Ground-state bootstrap of coupled anharmonic modes

On the whole of ℝ², with ħ = 1, H = ½(p_x² + p_y²) + V and
  V = x² − y² + y⁴ + 0.25x²y² + 2xy.
Bound the ground energy E₀ on both sides.

Bounds, including derived ones, are rounded outwards (lower ones down, upper ones up). Widths, growth factors and percentages come from the printed numbers, and keep two significant digits.

The ground state is invariant under (x, y) → (−x, −y). The partial derivatives of V are
  V_x = 0.5xy² + 2x + 2y
  V_y = 0.5x²y + 4y³ + 2x − 2y
Stationarity, ⟨[H, O]⟩ = 0, gives
  O = xp_x: ⟨p_x²⟩ = 0.5⟨x²y²⟩ + 2⟨x²⟩ + 2⟨xy⟩
  O = yp_y: ⟨p_y²⟩ = 0.5⟨x²y²⟩ + 4⟨y⁴⟩ + 2⟨xy⟩ − 2⟨y²⟩
  O = xp_y − yp_x: 0.5⟨x³y⟩ + 3.5⟨xy³⟩ + 2⟨x²⟩ − 4⟨xy⟩ − 2⟨y²⟩ = 0
So E₀ = ⟨ε⟩, with ε = 0.75x²y² + 3y⁴ + 2x² + 4xy − 2y².

Every state has ⟨O†O⟩ ≥ 0, and the ground state also has ⟨O†[H, O]⟩ ≥ 0, as O cannot lower its energy. For O = ∂_x + W, with a polynomial W, these are ⟨P⟩ ≥ 0 and ⟨N⟩ ≥ 0, where
  P = xV_x + W² − W_x, N = ½V_xx − 2WV_x + 0.5|∇W|², and likewise in the other variables.

From below:
  O = ∂_x + 1.1x + 0.7y: P₁ = 0.5x²y² + 3.21x² + 3.54xy + 0.49y² − 1.1
  O = ∂_y + 0.7x + y: P₂ = 0.5x²y² + 4y⁴ + 0.49x² + 3.4xy − y² − 1
  ε − 0.5P₁ − 0.5P₂ = 0.25x²y² + y⁴ + 0.15x² + 0.53xy − 1.745y² + 1.05
This equals 0.1 + Σ vᵀGv, where the positive pivots of G's Gaussian elimination show that it is a sum of squares:
  v = (y², xy, 1), G = [1, 0, −0.9125; 0, 0.25, 0.165; −0.9125, 0.165, 0.95], pivots ≈ 1.0, 0.25, 0.0084
  v = (y, x), G = [0.08, 0.1; 0.1, 0.15], pivots ≈ 0.080, 0.025
Hence E₀ ≥ 0.1.

Give weight 1 to x and y and weight 2 to each momentum. Both conditions, for all O up to a total weight, and stationarity, for products of two such O, form a semidefinite program in the moments. Its least and greatest ⟨H⟩ bound E₀, and its duals are checked exactly. The width between the bounds is relative to the zero-point energy, E₀ − min V ≈ 1.70.

constraints | free moments | lower | upper | width | seconds
⟨V⟩ with position moments only | 8 | −0.8287 | none | — | 0.04
weight 2, without ⟨O†[H, O]⟩ ≥ 0 | 7 | 0.18 | none | — | 0.04
weight 2 (8 operators) | 7 | 0.18 | 1.09 | 0.54 | 0.06
weight 3 (16 operators) | 15 | 0.847 | 1.04 | 0.11 | 0.09
weight 4 (30 operators) | 24 | 0.869618 | 0.8708 | 7.0×10⁻⁴ | 0.3
weight 5 (50 operators) | 39 | 0.86968890 | 0.86968982 | 5.4×10⁻⁷ | 1
weight 6 (80 operators) | 55 | 0.86968931 | 0.86968932 | 5.9×10⁻⁹ | 3

Trial states give E₀ ≤ 1.08 (Hartree product) and E₀ ≤ 0.86968932 (44 oscillator states a variable). The bootstrap's upper bound passes the first at weight 3.

With constraints left out at weight 4, each bound's distance from the opposite end of the best interval, [0.86968931, 0.86968932], grows by the factor in brackets:

restriction | lower | upper
momenta appear in no product | 0.841 (×400) | 1.06 (×170)
no product of two momenta | 0.86899 (×9.8) | 0.903 (×30)
⟨O†O⟩ only without momenta | 0.60 (×3800) | 0.98 (×99)
⟨O†[H, O]⟩ ≥ 0 only to weight 3, stationarity kept | 0.847 (×320) | 1.04 (×150)
no O of weight 4 acts on y | 0.850 (×280) | 1.03 (×140)

The same constraints bound other means. The further columns are uncertified.

mean of | certified at weight 4 | a loose optimum at weight 2, without ⟨O†[H, O]⟩ ≥ 0 | Hartree product state
x² | [0.5124, 0.5139] | 0.80 | 0.36
y² | [0.4816, 0.4835] | 0.92 | 0.39
xy | [−0.2556, −0.2539] | −0.59 | −0.030
x⁴ | [0.7422, 0.7455] | not fixed | 0.40
p_x² | [0.66627, 0.66665] | 0.59 | 0.74

The covariance of x and y is in [−0.2556, −0.2539], so they are anticorrelated. A Gaussian with variances 0.34 and 0.34 gives E₀ ≤ 1.111, above the best upper bound by 14% of the zero-point energy. The harmonic approximation min V + ½Σω, with min V ≈ −0.829 and ω ≈ 1.47, 2.94, gives 1.376, which is provably too high.